The anatomy of a DQG certificate for singlet o-benzyne (C₆H₄), (10e, 10o)

The model geometry, chosen for the singlet, is planar C2v, with these bond lengths in Å: C1–C2 1.27; C1–C6, C2–C3 1.36; C3–C4, C5–C6 1.41; C4–C5 1.39; C3–H1, C6–H4 1.08; C4–H2, C5–H3 1.08. Angles: C5–C4–C3 123°, H2–C4–C3 118°, H1–C3–C4 123°. H is the Coulomb Hamiltonian of 10 electrons in the 10 natural orbitals of a ¹A₁ CASSCF/cc-pVDZ solution, with 15 inner orbitals (8 a₁, 1 b₁, 6 b₂) kept full. This finite model is defined by its integrals in double precision, and its lower bounds say nothing about the continuum.

Orbitals (C2v labels; main atomic weights):
1 (a₁): σ(C–C); C4/C5 2s 40%, C4/C5 2p 36%
2 (b₂): σ(C3–C4, C5–C6); C3/C6 2p 39%, C4/C5 2p 31%
3 (a₁): σ(C–C); C4/C5 2p 73%, C3/C6 2p 19%
4 (b₁): π(C4–C5); C4/C5 2p 83%, C3/C6 2p 13%
5 (a₂): π(C–C); C3/C6 2p 69%, C4/C5 2p 17%
6 (b₁): π*(C–C); C3/C6 2p 68%, C4/C5 2p 17%
7 (a₂): π*(C4–C5); C4/C5 2p 82%, C3/C6 2p 13%
8 (b₂): σ*(C–C); C4/C5 2s 54%, C4/C5 2p 22%
9 (a₁): σ*(C3–C4, C5–C6); C3/C6 2p 29%, C4/C5 2p 27%, C3/C6 2s 22%
10 (b₂): σ*(C–C); C4/C5 2p 70%, C3/C6 2p 11%

The determinant Φ with occupations |2222200000⟩ lies at −229.3993 hartree. E is H's lowest singlet eigenvalue, in millihartree (mEh) from there, and −E will be called the correlation energy. Which spin and symmetry blocks of the D, Q and G conditions carry the lower bound, and which squares hold its slack?

Energy bounds are rounded outwards (lower ones down, upper ones up). The gaps and percentages that follow come from the printed numbers, except the channels' shares in Φ and Ψ, which are rounded to add up to 100%.

⟨H⟩ is linear in the one- and two-electron density matrices (the moments), so its minimum under conditions that every state obeys is a lower bound, here certified in interval arithmetic. The minimizing moments are called the optimum. With annihilators a, occupations n = a†a and their total N, ⟨B†B⟩ ≥ 0 for any linear combination B of monomials aa (D), a†a† (Q) or a†a (G). For aaa (T1) or a†aa (T2), the three-electron terms cancel in ⟨B†B + BB†⟩ ≥ 0. T2′ is ⟨B†B + CC†⟩ ≥ 0, where C is of type a†aa and B adds single annihilators to it. The moments are spin-invariant, and obey the sum rules ⟨X(N − 10)⟩ = ⟨XS_z⟩ = 0 for X = 1 or a†a. So the 10 electrons form 15 singlet and 30 triplet pairs, as do the 10 holes. The singlet operators are P(p,q) = (a_p↑a_q↓ + a_q↑a_p↓)/√2, P(p,p) = a_p↑a_p↓ and C(p,q) = (a†_p↑a_q↑ + a†_p↓a_q↓)/√2, and the triplets are represented by R(p,q) = a_p↑a_q↑ and M(p,q) = a†_p↑a_q↓. Each condition thus splits into a singlet and a triplet channel, which are matrices with a row for each operator.

Full CI (4,936 ¹A₁ functions) gives a state Ψ with the leading weights |2222200000⟩ 0.915, |2222020000⟩ 0.018, |2221111000⟩ 0.014, |2220202000⟩ 0.0098, |2211201001⟩ 0.0040, |1221201100⟩ 0.0040 and occupations 1.984, 1.981, 1.978, 1.945, 1.936, 0.067, 0.053, 0.021, 0.020, 0.015. Ψ proves E ≤ −123.046 and is numerically exact, so a lower bound's gap to that is its own slack. DQG gives E ≥ −146.2 in 0.3 s, a gap of 23.154 mEh, or 19% of the correlation energy.

The multipliers found write H − L = Σ w B†B, with L the bound and w ≥ 0 in mEh, up to the sum rules and the spin average. So in Φ the squares add up to −L = 146.2 mEh. These are the largest, with the leading terms of each normalized B (all such details are uncertified).
block | terms of B that annihilate Φ | its other terms | w | ⟨B†B⟩ in Φ | product
G singlet A₁ | 0.45 C(3,9) + 0.41 C(2,8) − 0.34 C(2,10) + … | 0.19 C(5,5) − 0.13 C(1,1) − 0.10 C(3,3) + 0.09 C(6,4) + 0.09 C(7,5) + … | 1303 | 0.027 | 35.2
G singlet B₂ | 0.36 C(3,10) − 0.33 C(1,8) − 0.31 C(9,10) + … | 0.10 C(7,4) + 0.06 C(10,3) − 0.05 C(8,1) − 0.03 C(6,5) + 0.03 C(8,3) + … | 1725 | 0.017 | 29.3
G singlet B₂ | 0.60 C(2,9) − 0.44 C(3,10) + 0.38 C(1,8) + … | −0.10 C(6,5) − 0.06 C(7,4) + 0.06 C(9,2) + 0.06 C(8,1) − 0.06 C(10,3) + … | 1046 | 0.024 | 25.1
G triplet B₂ | 0.50 M(2,9) − 0.44 M(3,10) + 0.43 M(1,8) + … | 0.06 M(7,4) + 0.06 M(6,5) − 0.05 M(8,1) − 0.05 M(9,2) + 0.04 M(10,3) | 599 | 0.014 | 8.39
That is 67% of the sum.

In Ψ they add up to the gap, and the bound would be exact if every B annihilated Ψ. These are the largest there.
block | terms of B that annihilate Φ | its other terms | w | ⟨B†B⟩ in Ψ | product
G singlet B₂ | 0.36 C(3,10) − 0.33 C(1,8) − 0.31 C(9,10) + … | 0.10 C(7,4) + 0.06 C(10,3) − 0.05 C(8,1) − 0.03 C(6,5) + 0.03 C(8,3) + … | 1725 | 0.0010 | 1.73
G singlet B₁ | 0.45 C(7,8) − 0.45 C(1,4) − 0.33 C(2,7) + … | −0.03 C(7,2) − 0.03 C(6,3) + 0.02 C(6,1) + 0.02 C(9,4) − 0.01 C(8,5) | 400 | 0.0029 | 1.16
G singlet A₁ | 0.45 C(3,9) + 0.41 C(2,8) − 0.34 C(2,10) + … | 0.19 C(5,5) − 0.13 C(1,1) − 0.10 C(3,3) + 0.09 C(6,4) + 0.09 C(7,5) + … | 1303 | 0.00081 | 1.06
G singlet A₂ | 0.67 C(4,8) − 0.59 C(1,7) + 0.19 C(7,9) + … | 0.04 C(8,4) − 0.04 C(7,1) − 0.02 C(9,5) + 0.01 C(10,4) + … | 359 | 0.0024 | 0.862
That is 21% of the sum.

Each channel's share of those two sums, over all its squares before rounding, and the bound without it:
channel | rows | in Φ | in Ψ | E ≥ without it | factor on the gap
D singlet | 55 | 6% | 4% | −150.5 | ×1.19
D triplet | 45 | < 1% | 7% | −147.7 | ×1.06
Q singlet | 55 | 6% | 7% | −150.3 | ×1.18
Q triplet | 45 | < 1% | 5% | −146.6 | ×1.02
G singlet | 100 | 72% | 56% | −1424 | ×56.2
G triplet | 100 | 16% | 21% | −165.0 | ×1.81

Without the G singlet, the optimum violates G, for example on orbitals 4 [π(C4–C5)], 5 [π(C–C)], 6 [π*(C–C)] and 7 [π*(C4–C5)]. Take B₁ = a†₅↑a₄↑ and B₂ = a†₆↑a₇↑.
rounded mean of | Ψ | optimum
B₁†B₁ = n₄↑(1−n₅↑) = n₄↑ − n₄↑n₅↑ | 0.029 | 0.136
B₂†B₂ = (1−n₆↑)n₇↑ = n₇↑ − n₆↑n₇↑ | 0.023 | 0.044
B₁†B₂ = a†₄↑a₅↑a†₆↑a₇↑ = a†₄↑a†₆↑a₇↑a₅↑ | −0.006 | −0.271
In the last column the cross term's size exceeds the Cauchy–Schwarz limit √(0.136×0.044) = 0.077. For B = B₁ + B₂, ⟨B†B⟩ = 0.136 + 0.044 − 2×0.271 = −0.362, against 0.040 in Ψ.

Without the G triplet, the optimum violates G, for example on orbitals 4 [π(C4–C5)], 5 [π(C–C)], 6 [π*(C–C)] and 7 [π*(C4–C5)]. Take B₁ = a†₆↑a₅↓, B₂ = a†₇↑a₄↓ and B₃ = a†₅↑a₆↓.
rounded mean of | Ψ | optimum
B₁†B₁ = n₅↓(1−n₆↑) = n₅↓ − n₅↓n₆↑ | 0.959 | 0.956
B₂†B₂ = n₄↓(1−n₇↑) = n₄↓ − n₄↓n₇↑ | 0.962 | 0.955
B₃†B₃ = (1−n₅↑)n₆↓ = n₆↓ − n₅↑n₆↓ | 0.024 | 0.031
B₁†B₂ = a†₅↓a₆↑a†₇↑a₄↓ = −a†₅↓a†₇↑a₆↑a₄↓ | 0.016 | 0.003
B₁†B₃ = a†₅↓a₆↑a†₅↑a₆↓ = −a†₅↑a†₅↓a₆↓a₆↑ | 0.134 | 0.178
B₂†B₃ = a†₄↓a₇↑a†₅↑a₆↓ = −a†₄↓a†₅↑a₇↑a₆↓ | 0.067 | 0.112
For B = B₁ + B₂ − 6B₃, the last column gives ⟨B†B⟩ = 0.956 + 0.955 + 36×0.031 + 2×0.003 − 12×0.178 − 12×0.112 = −0.447, against 0.405 in Ψ.

Without the D singlet, the optimum violates D, for example on orbitals 5 [π(C–C)], 6 [π*(C–C)] and 7 [π*(C4–C5)]. Take B₁ = a₅↓a₅↑, B₂ = a₆↓a₆↑ and B₃ = a₇↓a₇↑.
rounded mean of | Ψ | optimum
B₁†B₁ = n₅↑n₅↓ | 0.956 | 0.955
B₂†B₂ = n₆↑n₆↓ | 0.021 | 0.026
B₃†B₃ = n₇↑n₇↓ | 0.012 | 0.016
B₁†B₂ = a†₅↑a†₅↓a₆↓a₆↑ | −0.134 | −0.161
B₁†B₃ = a†₅↑a†₅↓a₇↓a₇↑ | −0.030 | −0.050
B₂†B₃ = a†₆↑a†₆↓a₇↓a₇↑ | 0.008 | −0.009
For B = B₁ + 4B₂ + 3B₃, the last column gives ⟨B†B⟩ = 0.955 + 16×0.026 + 9×0.016 − 8×0.161 − 6×0.050 − 24×0.009 = −0.289, against 0.340 in Ψ.

Without the Q singlet, the optimum violates Q, for example on orbitals 5 [π(C–C)] and 6 [π*(C–C)]. Take B₁ = a†₆↑a†₆↓ and B₂ = a†₅↑a†₅↓.
rounded mean of | Ψ | optimum
B₁†B₁ = (1−n₆↑)(1−n₆↓) = 1 − n₆↑ − n₆↓ + n₆↑n₆↓ | 0.9542 | 0.9527
B₂†B₂ = (1−n₅↑)(1−n₅↓) = 1 − n₅↑ − n₅↓ + n₅↑n₅↓ | 0.0203 | 0.0219
B₁†B₂ = a₆↓a₆↑a†₅↑a†₅↓ = a†₅↑a†₅↓a₆↓a₆↑ | −0.1345 | −0.1555
In the last column the cross term's size exceeds the Cauchy–Schwarz limit √(0.9527×0.0219) = 0.1444. For B = B₁ + 5B₂, ⟨B†B⟩ = 0.9527 + 25×0.0219 − 10×0.1555 = −0.0548, against 0.1167 in Ψ.

Without the D triplet, the optimum violates D, for example on orbitals 2 [σ(C3–C4, C5–C6)], 3 [σ(C–C)], 9 [σ*(C3–C4, C5–C6)] and 10 [σ*(C–C)]. Take B₁ = a₉↑a₂↑ and B₂ = a₁₀↑a₃↑.
rounded mean of | Ψ | optimum
B₁†B₁ = n₂↑n₉↑ | 0.0057 | 0.0044
B₂†B₂ = n₃↑n₁₀↑ | 0.0025 | −0.0002
B₁†B₂ = a†₂↑a†₉↑a₁₀↑a₃↑ | 0.0024 | 0.0027
The last column's −0.0002 for B₂ is already impossible, and the cross term makes it worse. For B = B₁ − 2B₂, ⟨B†B⟩ = 0.0044 − 4×0.0002 − 4×0.0027 = −0.0072, against 0.0061 in Ψ.

Dropping a single symmetry block of G gives these lower bounds, and factors on the gap.
symmetry | rows | singlet | triplet
A₁ | 26 | −497 (×16.2) | −150.1 (×1.17)
A₂ | 24 | −152.3 (×1.26) | −147.5 (×1.06)
B₁ | 24 | −155.8 (×1.41) | −146.8 (×1.03)
B₂ | 26 | −1287 (×50.3) | −162.1 (×1.69)

Adding three-index channels to DQG, one at a time:
added | rows | E ≥ | gap closed | seconds
T1 doublet | 330 | −132.68 | 58% | 1.0
T1 quartet | 120 | −141.61 | 20% | 0.4
T2′ doublet | 1010 | −123.999 | 96% | 5.9
T2′ quartet | 450 | −133.05 | 57% | 1.3
all four | 1910 | −123.999 | 96% | 9.6